Free energy of the three-state Potts model with couplings of both signs on the edge-decorated honeycomb lattice with two types of bond

The infinite edge-decorated honeycomb lattice has sites A to E in each cell (x,y). With a bare letter meaning cell 0, the bonds of type 1 are the translates of A–B, A–C, B–D(−1,0) and C–D; those of type 2 are the translates of A–E(0,−1) and D–E. Each site has one of the colours a, b, c, and δᵢⱼ is 1 for equal colours and 0 otherwise. The Boltzmann weight has a factor (1/4)^δᵢⱼ for each bond of type 1 and 4^δᵢⱼ for each bond of type 2. Z sums these weights on a box of N sites with free boundaries. Bound p = lim (ln Z)/N, which is −βf per site.

Bounds are rounded outwards (lower ones down, upper ones up). Gaps and percentages come from the printed numbers.

Give the states a, b, c independent probabilities (7/9, 1/9, 1/9) on A and D; (1/13, 6/13, 6/13) on B and C; (3/4, 1/8, 1/8) on E. By Gibbs–Bogoliubov, p is at least any state's entropy plus its mean log weight, here 0.7850 + 0.1299 ln(1/4) + (11/45) ln 4, so p ≥ 0.9437.

Order the sites by y, then x, then letter, and write the weight as a product of one factor W per site, which depends on that site and on a few earlier ones, its shield. Summing over the last site turns its W into a number R(shield), and so on backwards, so each site multiplies Z by between min R and max R. Moving a positive factor from some sites in one W to their translates in another leaves p unchanged, and can make R more even. Each site is numbered 0, and its shield 1, 2, … is the first k of its list, but always includes those before the semicolon, with which it interacts.
A: E(0,−1); D(−1,0), E(1,−1), E(−1,0), E(2,−1), E(−2,0), E(3,−1)
B: A, D(−1,0);
C: A; E(1,−1), E(−1,0), E(2,−1), E(−2,0), E(3,−1), E(−3,0)
D: C; E(1,−1), E(−1,0), E(2,−1), E(−2,0), E(3,−1), E(−3,0)
E: D; E(−1,0), E(2,−1), E(1,−1), E(−2,0), E(3,−1), E(−3,0)
Shield states are listed up to permuting the colours.

With nothing moved, only the sites that interact with site 0 matter.
A: W = 4^δ₀₁, and R = 4 + 2 = 6 always.
B: W = (1/4)^(δ₀₁ + δ₀₂), so R(aa) = 1/16 + 2 = 33/16, R(ab) = 2×1/4 + 1 = 3/2.
C: W = (1/4)^δ₀₁, and R = 1/4 + 2 = 9/4 always.
D: W = (1/4)^δ₀₁, and R = 1/4 + 2 = 9/4 always.
E: W = 4^δ₀₁, and R = 4 + 2 = 6 always.
Hence 6 × 3/2 × 9/4 × 9/4 × 6 ≤ e^(5p) ≤ 6 × 33/16 × 9/4 × 9/4 × 6, and 1.122 ≤ p ≤ 1.186.

At k = 2, move factors from 1,2 of A to 2,0 of D; 1,2 of B to 0,2 of A and 1,2 of D to 0,2 of C.
A: W = 4^δ₀₁ · (17/20)^δ₁₂ · (11/8)^δ₀₂, and R = 187/40 + 2×17/20 = 51/8 always.
B: W = (1/4)^(δ₀₁ + δ₀₂) · (8/11)^δ₁₂, and R = 1/22 + 2×8/11 = 3/2 always.
C: W = (1/4)^δ₀₁ · (17/18)^δ₀₂, so R(aa) = 17/72 + 2 = 161/72, R(ab) = 1/4 + 17/18 + 1 = 79/36.
D: W = (1/4)^δ₀₁ · (20/17)^δ₀₂ · (18/17)^δ₁₂, so R(aa) = 90/289 + 2×18/17 = 702/289, R(ab) = 1/4 + 20/17 + 1 = 165/68.
E: W = 4^δ₀₁, and R = 4 + 2 = 6 always.
Hence 51/8 × 3/2 × 79/36 × 165/68 × 6 ≤ e^(5p) ≤ 51/8 × 3/2 × 161/72 × 702/289 × 6, and 1.1443 ≤ p ≤ 1.1484.

At k = 3, move factors from 1,2 of A to 2,0 of D; 1,3 of A to 2,0 of E; 1,2 of B to 0,2 of A; 1,2 of C to 0,3 of A and 1,2 of D to 0,2 of C.
A: W = 4^δ₀₁ · (17/20)^δ₁₂ · (104/105)^δ₁₃ · (11/8)^δ₀₂ · (54/53)^δ₀₃, so R(aaa) = 4.717844 + 2×0.841905 ≈ 6.4017, R(aab) = 4.6750 + 0.8660 + 0.8500 = 6.3910, R(aba) = 4.03666 + 1.36190 + 0.99048 ≈ 6.3890, R(abb) = 4.0000 + 1.4009 + 1 = 6.4009, R(abc) = 4.0000 + 1.3750 + 1.0189 = 6.3939.
B: W = (1/4)^(δ₀₁ + δ₀₂) · (8/11)^δ₁₂, and R = 1/22 + 2×8/11 = 3/2 always.
C: W = (1/4)^δ₀₁ · (53/54)^δ₁₂ · (35/37)^δ₀₂, so R(aaa) = R(aab) = 0.2321 + 2×0.9815 = 2.1951, R(aba) = R(abb) = R(abc) = 0.2500 + 0.9459 + 1 = 2.1959.
D: W = (1/4)^δ₀₁ · (20/17)^δ₀₂ · (37/35)^δ₁₂, so R(aaa) = R(aab) = 37/119 + 2×37/35 = 1443/595, R(aba) = R(abb) = R(abc) = 1/4 + 20/17 + 1 = 165/68.
E: W = 4^δ₀₁ · (105/104)^δ₀₂, so R(aaa) = R(aab) = 105/26 + 2 = 157/26, R(aba) = R(abb) = R(abc) = 4 + 105/104 + 1 = 625/104.
Hence, rounding outwards, 6.3890 × 3/2 × 2.1950 × 1443/595 × 625/104 ≤ e^(5p) ≤ 6.4017 × 3/2 × 2.1960 × 165/68 × 157/26, and 1.1451 ≤ p ≤ 1.1467.

Next, arbitrary moved factors are optimized for each side separately, the lower one by a local search. The upper bound is then the Markov entropy decomposition, which replaces the entropy per site by that of a site given its shield. Gaps are relative to Δ = p − 0.9138, the gain over uniformly random states, which is 0.232 at the midpoint of the best bounds.
k | shield states | p ≥ | p ≤ | gap/Δ | time
1 | 6 | 1.122 | 1.186 | 28% | 0.1 s
2 | 10 | 1.1444 | 1.1482 | 1.6% | 0.1 s
3 | 22 | 1.14558 | 1.14599 | 0.18% | 0.2 s
4 | 58 | 1.145716 | 1.145754 | 0.016% | 0.2 s
5 | 166 | 1.1457275 | 1.1457321 | 0.0020% | 0.5 s
6 | 490 | 1.14572917 | 1.14572960 | 0.00019% | 3 s
7 | 1,462 | 1.145729297 | 1.145729354 | 2.5×10⁻⁵% | 2 s

The Bethe approximation, 1.1457255, lies 0.0016% of Δ below the best lower bound. At k = 6, the upper bound is 1.186 with nothing moved, no better with one-site factors, 1.1457949 with pairs, 1.14572980 with triples and 1.14572960 with four-site factors, as with all factors.

The local distribution that attains the k = 7 upper bound has, uncertified, ⟨δᵢⱼ⟩ = 0.111 on type 1 and ⟨δᵢⱼ⟩ = 0.667 on type 2, against 0.162 and 0.611 in the product state. With the weight 4^(δᵢⱼ) changed to w^(δᵢⱼ), the bounds on p are these.
w | product state ≥ | k = 6 ≥ | k = 6 ≤
5/3 | 0.797 | 0.94873490 | 0.94873511
5/2 | 0.851 | 1.03065331 | 1.03065364
3 | 0.881 | 1.07279831 | 1.07279868
4 | 0.943 | 1.14572917 | 1.14572960
5 | 1.005 | 1.20739212 | 1.20739261
6 | 1.061 | 1.26080748 | 1.26080803
10 | 1.238 | 1.42300354 | 1.42300435